Positive operators on three qubits: is AB + BA ≥ 0?

X, Y, Z are Pauli matrices, and a string is a product of them. Show that A and B are nonnegative, and decide whether AB + BA ≥ 0, as it would be for numbers.
  (a) A = 9 − 3X₁X₃ + 4Z₃ + 4X₁Z₃; B = 9 + 3Z₁ + Z₂X₃ + 4Y₂Y₃
  (b) A = 5 + 2X₁X₃ + 3Z₃ − X₁Z₃; B = 7 + Z₁ + 4Z₂X₃ + 2Y₂Y₃
  (c) A = 7 + X₁X₃ − 3Z₃ − 3X₁Z₃; B = 6 + Z₁ + 3Z₂X₃ + 2Y₂Y₃
  (d) A = 4 − X₁X₃ − 2Z₃ + X₁Z₃; B = 9 − Z₁ + 3Z₂X₃ + 4Y₂Y₃

Bounds are rounded outwards (lower ones down, upper ones up).

(a) A sum Σ aP of mutually anticommuting strings squares to Σ a², so it is at least −√(Σ a²). Splitting the terms into such groups,
  −3X₁X₃ + 4Z₃ ≥ −√(9 + 16) = −5
  4X₁Z₃ ≥ −4
and A ≥ 0. Likewise
  3Z₁ + Z₂X₃ + 4Y₂Y₃ ≥ −8 (term by term)
and B ≥ 1. If A and B commuted, that would settle it. But AB − BA = 18iY₁X₃ − 24iX₁Y₂Z₃ + 8iZ₂Y₃ − 32iY₂X₃ − 24iY₁Z₃ + 8iX₁Z₂Y₃ − 32iX₁Y₂X₃.

Anticommuting pairs drop out of the symmetric product: AB + BA = 162 − 6X₁Z₂ − 54X₁X₃ + 24Z₁Z₃ + 72Z₃ + 72X₁Z₃ + 54Z₁ + 18Z₂X₃ + 72Y₂Y₃. The question is whether M = AB + BA = 162 + 6H is nonnegative, where H = −X₁Z₂ − 9X₁X₃ + 4Z₁Z₃ + 12Z₃ + 12X₁Z₃ + 9Z₁ + 3Z₂X₃ + 12Y₂Y₃.

Take the state (unnormalized, with Z = 1 on ↑):
  3|↑↑↓⟩ − |↑↓↑⟩ − 4|↑↓↓⟩ − 2|↓↑↑⟩ + 6|↓↑↓⟩ − 4|↓↓↑⟩ − 6|↓↓↓⟩ on sites 1, 2 and 3, with ⟨Z₁⟩ = −33/59, ⟨Z₃⟩ = ⟨X₁Z₃⟩ = −38/59, ⟨X₁Z₂⟩ = −10/59, ⟨X₁X₃⟩ = 16/59, ⟨Z₁Z₃⟩ = 14/59, ⟨Y₂Y₃⟩ = −39/59, ⟨Z₂X₃⟩ = −40/59
This gives ⟨H⟩ = 10/59 − 9·(16/59) + 4·(14/59) + 12·(−38/59) + 12·(−38/59) + 9·(−33/59) + 3·(−40/59) + 12·(−39/59) = −1875/59 ≤ −31.7796. Then ⟨M⟩ = 162 + 6·(−1875/59) = −1692/59 ≤ −28.6779, so the inequality is false. M's least eigenvalue (uncertified) is about −29.343.

(b) Grouping the terms,
  2X₁X₃ + 3Z₃ ≥ −√(4 + 9) = −√13
  −X₁Z₃ ≥ −1
and A ≥ 4 − √13 ≥ 0.39. Likewise
  Z₁ + 4Z₂X₃ + 2Y₂Y₃ ≥ −7 (term by term)
and B ≥ 0. But AB − BA = −4iY₁X₃ + 8iX₁Y₂Z₃ + 24iZ₂Y₃ − 12iY₂X₃ + 2iY₁Z₃ − 8iX₁Z₂Y₃ + 4iX₁Y₂X₃.

Now AB + BA = 70 + 16X₁Z₂ + 28X₁X₃ + 6Z₁Z₃ + 42Z₃ − 14X₁Z₃ + 10Z₁ + 40Z₂X₃ + 20Y₂Y₃. The question is whether M = AB + BA = 70 + 2H is nonnegative, where H = 8X₁Z₂ + 14X₁X₃ + 3Z₁Z₃ + 21Z₃ − 7X₁Z₃ + 5Z₁ + 20Z₂X₃ + 10Y₂Y₃.

Take the state:
  3|↑↑↓⟩ − 2|↑↓↑⟩ − 3|↑↓↓⟩ + 2|↓↑↑⟩ − 6|↓↑↓⟩ + 3|↓↓↑⟩ + 5|↓↓↓⟩ on sites 1, 2 and 3, with ⟨Z₁⟩ = −13/24, ⟨Z₃⟩ = −31/48, ⟨X₁Z₂⟩ = 1/16, ⟨X₁X₃⟩ = −13/48, ⟨X₁Z₃⟩ = 9/16, ⟨Z₁Z₃⟩ = 17/48, ⟨Y₂Y₃⟩ = −17/24, ⟨Z₂X₃⟩ = −11/16
This gives ⟨H⟩ = 8·(1/16) + 14·(−13/48) + 3·(17/48) + 21·(−31/48) − 7·(9/16) + 5·(−13/24) + 20·(−11/16) + 10·(−17/24) = −2077/48 ≤ −43.2708. Then ⟨M⟩ = 70 + 2·(−2077/48) = −397/24 ≤ −16.5416, so the inequality is false. M's least eigenvalue is about −16.952.

(c) Grouping the terms,
  X₁X₃ − 3Z₃ ≥ −√(1 + 9) = −√10
  −3X₁Z₃ ≥ −3
and A ≥ 4 − √10 ≥ 0.83. Likewise
  Z₁ + 3Z₂X₃ + 2Y₂Y₃ ≥ −6 (term by term)
and B ≥ 0. But AB − BA = −2iY₁X₃ + 4iX₁Y₂Z₃ − 18iZ₂Y₃ + 12iY₂X₃ + 6iY₁Z₃ − 18iX₁Z₂Y₃ + 12iX₁Y₂X₃.

Now AB + BA = 84 + 6X₁Z₂ + 12X₁X₃ − 6Z₁Z₃ − 36Z₃ − 36X₁Z₃ + 14Z₁ + 42Z₂X₃ + 28Y₂Y₃. The question is whether M = AB + BA = 84 + 2H is nonnegative, where H = 3X₁Z₂ + 6X₁X₃ − 3Z₁Z₃ − 18Z₃ − 18X₁Z₃ + 7Z₁ + 21Z₂X₃ + 14Y₂Y₃.

Take the state:
  4|↑↑↑⟩ − |↑↑↓⟩ + 4|↑↓↑⟩ + |↑↓↓⟩ + 7|↓↑↑⟩ − 4|↓↑↓⟩ + 7|↓↓↑⟩ + 3|↓↓↓⟩ on sites 1, 2 and 3, with ⟨Z₁⟩ = −89/157, ⟨Z₃⟩ = 103/157, ⟨X₁Z₂⟩ = 2/157, ⟨X₁X₃⟩ = −8/157, ⟨X₁Z₃⟩ = 98/157, ⟨Z₁Z₃⟩ = −43/157, ⟨Y₂Y₃⟩ = ⟨Z₂X₃⟩ = −114/157
This gives ⟨H⟩ = 3·(2/157) + 6·(−8/157) − 3·(−43/157) − 18·(103/157) − 18·(98/157) + 7·(−89/157) + 21·(−114/157) + 14·(−114/157) = −8144/157 ≤ −51.8726. Then ⟨M⟩ = 84 + 2·(−8144/157) = −3100/157 ≤ −19.7452, so the inequality is false. M's least eigenvalue is about −20.192.

(d) Grouping the terms,
  −X₁X₃ − 2Z₃ ≥ −√(1 + 4) = −√5
  X₁Z₃ ≥ −1
and A ≥ 3 − √5 ≥ 0.76. Likewise
  −Z₁ + 3Z₂X₃ + 4Y₂Y₃ ≥ −8 (term by term)
and B ≥ 1. But AB − BA = −2iY₁X₃ − 8iX₁Y₂Z₃ − 12iZ₂Y₃ + 16iY₂X₃ + 2iY₁Z₃ + 6iX₁Z₂Y₃ − 8iX₁Y₂X₃.

Now AB + BA = 72 − 6X₁Z₂ − 18X₁X₃ + 4Z₁Z₃ − 36Z₃ + 18X₁Z₃ − 8Z₁ + 24Z₂X₃ + 32Y₂Y₃. The question is whether M = AB + BA = 72 + 2H is nonnegative, where H = −3X₁Z₂ − 9X₁X₃ + 2Z₁Z₃ − 18Z₃ + 9X₁Z₃ − 4Z₁ + 12Z₂X₃ + 16Y₂Y₃.

Take the state:
  7|↑↑↑⟩ − 4|↑↑↓⟩ + 7|↑↓↑⟩ + 3|↑↓↓⟩ − 5|↓↑↑⟩ + 2|↓↑↓⟩ − 4|↓↓↑⟩ − |↓↓↓⟩ on sites 1, 2 and 3, with ⟨Z₁⟩ = 77/169, ⟨Z₃⟩ = 109/169, ⟨X₁Z₂⟩ = −24/169, ⟨X₁X₃⟩ = 30/169, ⟨X₁Z₃⟩ = −8/13, ⟨Z₁Z₃⟩ = 37/169, ⟨Y₂Y₃⟩ = −124/169, ⟨Z₂X₃⟩ = −126/169
This gives ⟨H⟩ = −3·(−24/169) − 9·(30/169) + 2·(37/169) − 18·(109/169) + 9·(−8/13) − 4·(77/169) + 12·(−126/169) + 16·(−124/169) = −6826/169 ≤ −40.3905. Then ⟨M⟩ = 72 + 2·(−6826/169) = −1484/169 ≤ −8.7810, so the inequality is false. M's least eigenvalue is about −8.887.